The size of the ground state of the Haken exciton potential, from energies alone

In the continuum in three dimensions, H = −½∇² + V(r) in atomic units, with V(r) = −(1 + 0.5(e^(−0.5r) + e^(−r)))/r. Without its wavefunction, bound the ground state's kinetic energy ⟨T⟩, ⟨r²⟩, ⟨1/r⟩, the density at the origin, and the polarizability α, defined by the second-order shift −½αF² under a potential Fz. Each gap is relative to the middle of its interval.

Bounds are rounded outwards (lower ones down, upper ones up), and the least transition energy Δ is rounded down. Gaps and other percentages come from the printed numbers.

Validated node counts give −1.433204 < E < −1.433203 for the ground state, and put the lowest p level above −0.178761. So every dipole transition costs at least Δ = 1.25444. The Thomas–Reiche–Kuhn sum Σ(Eₙ − E)|⟨n|z|0⟩|² = 0.5 then gives ⟨r²⟩ ≤ 1.5/Δ ≤ 1.1958 and ⟨T⟩ ≥ 3Δ/4 ≥ 0.94083 (Bertlmann–Martin).

For any f, the ground-state energy E(δ) of H + δf is concave in δ, with slope ⟨f⟩ at 0. So ⟨f⟩ lies between (E(δ) − E)/δ and (E − E(−δ))/δ, which need only lower bounds on E(±δ) and the upper bound on E. A numerical wavefunction was used to choose the size of δ, but any δ gives valid bounds.

For f = T, which changes the mass:
δ | E(δ) above | lower | E(−δ) above | upper | gap
0.1 | −1.2656 | 1.67 | −1.6407 | 2.08 | 22%
0.02 | −1.396870 | 1.816 | −1.471114 | 1.896 | 4.3%
0.004 | −1.425814 | 1.847 | −1.440656 | 1.864 | 0.92%

For f = r², H − δf is unbounded below, which gives no upper bound:
δ | E(δ) above | lower
0.2 | −1.28629 | 0.734
0.04 | −1.400971 | 0.805
0.008 | −1.426587 | 0.8270

For f = 1/r:
δ | E(δ) above | lower | E(−δ) above | upper | gap
0.1 | −1.2460 | 1.87 | −1.6312 | 1.98 | 5.7%
0.02 | −1.394897 | 1.915 | −1.471936 | 1.937 | 1.1%
0.004 | −1.425508 | 1.9237 | −1.440916 | 1.9283 | 0.24%

For f = V′ = 1/r² + 0.25(2 + r)e^(−0.5r)/r² + 0.5(1 + r)e^(−r)/r²:
δ | E(δ) above | lower | E(−δ) above | upper | gap
0.005 | −1.36289 | 14.0 | −1.51135 | 15.7 | 11%
0.001 | −1.418557 | 14.64 | −1.448162 | 14.96 | 2.2%
0.0002 | −1.430250 | 14.765 | −1.436170 | 14.835 | 0.47%

From ⟨T⟩ ≤ 1.864, Heisenberg's inequality gives ⟨r²⟩ ≥ 1.125/⟨T⟩ ≥ 0.60354, and its Coulomb version gives ⟨1/r⟩ ≤ √(⟨T⟩/0.5) ≤ 1.9309. The first is exact for a Gaussian and the second for an exponential. At the uncertified true values, ⟨T⟩ ≈ 1.8553, ⟨r²⟩ ≈ 0.83310 and ⟨1/r⟩ ≈ 1.9260, these two inequalities miss by 27% and at most 0.02%, while the sum rule misses ⟨r²⟩ by 44% and ⟨T⟩ by 49%.

Altogether 0.827 ≤ ⟨r²⟩ ≤ 1.1958. Since α = 2Σ|⟨n|z|0⟩|²/(Eₙ − E), Cauchy–Schwarz with the sum rule gives α ≥ ⟨r²⟩²/2.25 ≥ 0.30 (Kirkwood), and replacing each denominator by Δ gives α ≤ 2⟨r²⟩/(3Δ) ≤ 0.64. By Schwinger's identity, |ψ(0)|² = ⟨V′⟩/(2π) is between 2.349 and 2.362.

The same steps for other parameters, each with its own small δ:
- V = −(1 + 0.25(e^(−0.5r) + e^(−r)))/r has Δ = 0.71761 and 0.5382 ≤ ⟨T⟩ ≤ 1.047, so 1.074 ≤ ⟨r²⟩ ≤ 2.091, which miss the uncertified 1.4792 by 27% and 41%. Concavity gives ⟨r²⟩ ≥ 1.470, so 0.960 ≤ α ≤ 1.95.
- V = −(1 + 0.25(e^(−2r) + e^(−4r)))/r has Δ = 0.48759 and 0.3656 ≤ ⟨T⟩ ≤ 0.7552, so 1.489 ≤ ⟨r²⟩ ≤ 3.077, which miss the uncertified 2.1435 by 31% and 44%. Concavity gives ⟨r²⟩ ≥ 2.117, so 1.99 ≤ α ≤ 4.21.
- V = −(1 + 0.5(e^(−2r) + e^(−4r)))/r has Δ = 0.66323 and 0.4974 ≤ ⟨T⟩ ≤ 1.176, so 0.9566 ≤ ⟨r²⟩ ≤ 2.262, which miss the uncertified 1.4572 by 34% and 55%. Concavity gives ⟨r²⟩ ≥ 1.447, so 0.930 ≤ α ≤ 2.28.
- V = −(1 + 2(e^(−0.5r) + e^(−r)))/r has Δ = 8.751 and 6.563 ≤ ⟨T⟩ ≤ 12.25, so 0.09183 ≤ ⟨r²⟩ ≤ 0.1715, which miss the uncertified 0.12438 by 26% and 38%. Concavity gives ⟨r²⟩ ≥ 0.1234, so 0.00676 ≤ α ≤ 0.0131.
- V = −(1 + 2(e^(−2r) + e^(−4r)))/r has Δ = 4.6214 and 3.466 ≤ ⟨T⟩ ≤ 9.414, so 0.1195 ≤ ⟨r²⟩ ≤ 0.3246, which miss the uncertified 0.17948 by 33% and 81%. Concavity gives ⟨r²⟩ ≥ 0.1774, so 0.0139 ≤ α ≤ 0.0469.